Is there a bond in the 4fσ state of BHe⁶⁺?

An electron in ℝ³ has H = −½Δ − 5/r_A − 2/r_B in atomic units, with A and B fixed R apart. In ξ = (r_A+r_B)/R and η = (r_B−r_A)/R, the level that becomes 4f in the united atom, 4fσ, has axial angular momentum m = 0, no node in ξ and 3 nodes in η. With its energy E(R), does W = E + 10/R have a well, or dip under its limit at infinite R?

Bounds are rounded outwards (lower ones down, upper ones up), with distances after "good to" rounded up. The percentage and the limit on t come from the printed numbers, and are rounded down.

1sσ, 2pσ, 3dσ and 4fσ never cross, so at large R they end at −25/2 (n = 1 on A), −25/8 (n = 2 on A), −2 (n = 1 on B) and −25/18 (n = 3 on A), 4fσ with parabolic numbers n₁ = 0, n₂ = 2. There W ≈ −25/18 + 8/R − 18/(5R²) − 144/(25R³) (uncertified), which repels at long range through the charges 2 and 4 of the fragments.

With E = −2p²/R², 2r_Ar_B(H−E) is the sum of X = −∂(ξ²−1)∂ + p²(ξ²−1) − 7Rξ on ξ > 1 and Y = −∂(1−η²)∂ + p²(1−η²) − 3Rη on |η| < 1. X's lowest eigenvalue α and Y's fourth β grow with p and cancel at the level, so 4fσ lies above a trial energy exactly when α + β > 0 there. On Laguerre and Legendre series, X and Y are diagonal plus a sum of squares. Dropping the squares beyond a cut gives exact floors under α and β, and zeroing the coefficients beyond it gives ceilings. At R = 6.5, cuts at N Laguerre and L Legendre terms give:
N | L | W ≥ | W ≤ | above −25/18?
2 | 5 | −4.65 | 0.01 | undecided
2 | 7 | −0.47 | −0.19 | yes
2 | 9 | −0.35 | −0.27 | yes
2 | 11 | −0.29 | −0.28 | yes

By the virial theorem the product RE falls as R grows, with slope −⟨−½Δ⟩. So a floor under E at R keeps W ≥ −25/18 inwards as far as (RE + 10)/(−25/18). From R = 50:
E(50) ≥ −1.44, so RW ≥ 50×(−1.44) + 10 = −62, good to 44.7.
E(44.7) ≥ −1.44, so RW ≥ 44.7×(−1.44) + 10 = −54.368, good to 39.2.
E(39.2) ≥ −1.45, so RW ≥ 39.2×(−1.45) + 10 = −46.84, good to 33.8.
E(33.8) ≥ −1.46, so RW ≥ 33.8×(−1.46) + 10 = −39.348, good to 28.4.
E(28.4) ≥ −1.47, so RW ≥ 28.4×(−1.47) + 10 = −31.748, good to 22.9.
E(22.9) ≥ −1.49, so RW ≥ 22.9×(−1.49) + 10 = −24.121, good to 17.4.
E(17.4) ≥ −1.52, so RW ≥ 17.4×(−1.52) + 10 = −16.448, good to 11.9.
E(11.9) ≥ −1.59, so RW ≥ 11.9×(−1.59) + 10 = −8.921, good to 6.5.
E(6.5) ≥ −1.83, so RW ≥ 6.5×(−1.83) + 10 = −1.895, good to 1.4.
E(1.4) ≥ −1.66, so RW ≥ 1.4×(−1.66) + 10 = 7.676, which isn't negative.
These 10 steps (0.1 s) prove W ≥ −25/18 for all R ≤ 50. They exclude neither a well above −25/18 nor one beyond 50. The 8/R alone would allow steps of 8/(25/18) ≈ 5.76; the first is 5.3, and the shortest but the last 5.1.

At R = 6.5, E ≤ −1.823 lies at least 0.434 under −25/18, which is at least 28.2% of the repulsion 10/6.5. Multiplying both charges by t and dividing R by t multiplies E by t² and the repulsion by t³, so 4fσ would dip under its limit for t < 0.282.